Zero-range trimers of two identical ¹⁶⁸Er bosons and one ⁵²Cr atom

Two identical ¹⁶⁸Er bosons and one ⁵²Cr atom are at rest in the continuum, with orbital angular momentum L = 0. Units are such that ħ²/2m = 13/42 and 1. The ¹⁶⁸Er–⁵²Cr pairs alone have zero-range s-wave forces, which act only while the third particle's wave number q is below Λ = 1. The scattering length is a = −20, −200, −1000, ∞, 5000, 200 or 10. Enclose the trimers' energies E = −B.

Bounds and ranges are rounded outwards (lower ends down, upper ends up), with λ rounded up. Percentage excesses and successive ratios come from the printed bounds.

Counting levels. Below the dimer threshold, the number of levels under −B equals the number of eigenvalues above 1 of the Skorniakov–Ter-Martirosian kernel K(q, q′) on 0 < q < Λ (Birman–Schwinger). With k = ħ²/2m, a pair ij and its spectator l have kinetic energy κp² + νq², where κ = kᵢ + kⱼ and ν = kₗ + kᵢkⱼ/κ, and d(q) is the pair's inverse scattering amplitude. Passing a particle k from a pair κ to a pair κ′ contributes w/(π sin φ) times the Legendre function Q₀(z) = artanh(1/z), where sin φ = k/√(κκ′) and w counts the exchanges:
¹⁶⁸Er–⁵²Cr has κ = 55/42 and ν ≈ 0.5459, so d(q) = √(0.4169q² + (42/55)B) − 1/a;
w = 1 and sin φ ≈ 0.7636 give K ≈ 0.4168 Q₀[((55/42)q² + (55/42)q′² + B)/(2qq′)]/√(d(q) d(q′)).
These decimals are rounded, and everything is calculated from the unrounded κ, ν and sin φ.

Scale invariance. At B = 1/a = 0 and without the cut-off, K multiplies q^(is − 1/2) by 2w sinh(φs)/[s sin 2φ cosh(πs/2)]. At s = 0 and φ ≈ 0.86893 this becomes 2wφ/sin 2φ, which is at most λ = 1.763. It falls to 1 at s₀ ∈ [0.80400, 0.80401], so when every a is infinite there is an Efimov tower, with energy ratios tending to exp(2π/s₀) ≈ 2477. Since Q₀ is positive and falls as B grows, Schur's test rules out levels below −B if d(q) ≥ λq√(ν/κ) for all q < Λ. Take a = 200, where the threshold is at B ≈ 3.274×10⁻⁵. The worst q is Λ, so B ≤ κ(λΛ√(ν/κ) + 1/a)² − νΛ² ≤ 1.17.

Sharper tests. A trace of K² or K⁴ below 1 also excludes levels. For two-sided bounds, K is interpolated at n Gauss points on each of about 8 panels (more at shallower depths). Analyticity bounds the error in the Hilbert–Schmidt norm by a δ ∝ 3⁻ⁿ, and no eigenvalue moves by more. For the lowest level:
test | B ≥ | B ≤ | its excess over the best lower bound | time
Schur's test | – | 1.17 | 18882% | <0.01 s
tr K² < 1 | – | 0.00869 | 41% | 0.04 s
tr K⁴ < 1 | – | 0.0062971 | 2.2% | 0.04 s
n = 7, δ ≈ 0.099 | 0.00085 | 0.015 | 143% | 0.09 s
n = 10, δ ≈ 0.0037 | 0.00595 | 0.00638 | 3.5% | 0.06 s
n = 14, δ ≈ 4.5×10⁻⁵ | 0.0061613 | 0.0061665 | 0.043% | 0.08 s
n = 19, δ ≈ 1.9×10⁻⁷ | 0.006163868 | 0.006163913 | 0.00073% | 0.1 s
At that level K's largest eigenvalues in size are about 1.000, 0.331, 0.112, 0.041 and 0.016; all but the 1 are slack in the traces. As the depth below threshold shrinks, the three highest eigenvalues rise (uncertified; the trace runs over all, unrounded):
depth | first | second | third | tr K²
0.6 | 0.1902 | 0.0101 | 0.00073 | 0.03629
0.06 | 0.6180 | 0.1148 | 0.0247 | 0.3957
0.006 | 1.003 | 0.3333 | 0.1128 | 1.132
0.0006 | 1.283 | 0.5942 | 0.2578 | 2.083
6×10⁻⁵ | 1.552 | 0.8877 | 0.4501 | 3.475
6×10⁻⁷ | 2.580 | 1.331 | 0.7619 | 9.258
6×10⁻⁹ | 3.076 | 1.403 | 0.8217 | 12.40

The spectrum, with n = 19 (14 for the last column) and up to five levels. Depths are measured from the threshold.
a | threshold B | depths of the levels | any other is shallower than
−20 | 0 | none found | 5×10⁻¹²
−200 | 0 | [0.003905, 0.003906] | 5×10⁻¹²
−1000 | 0 | [0.004769, 0.004770] | 5×10⁻¹²
∞ | 0 | [0.0049942, 0.0049943]; [2.0069×10⁻⁶, 2.0070×10⁻⁶]; [8.1015×10⁻¹⁰, 8.1022×10⁻¹⁰] | 5×10⁻¹²
5000 | 5.238×10⁻⁸ | [0.005039, 0.005040]; [2.955×10⁻⁶, 2.956×10⁻⁶]; [1.825×10⁻⁸, 1.826×10⁻⁸] | 5×10⁻¹²
200 | 3.274×10⁻⁵ | [0.006131, 0.006132]; [2.649×10⁻⁵, 2.650×10⁻⁵] | 3×10⁻⁹
10 | 0.01310 | [0.02797, 0.02798] | 1×10⁻⁶
At a = ∞ successive ratios lie in [2488, 2489] and [2476, 2478], against the limit of about 2477. At a = −200 and −1000 the trimer is Borromean, as no pair binds.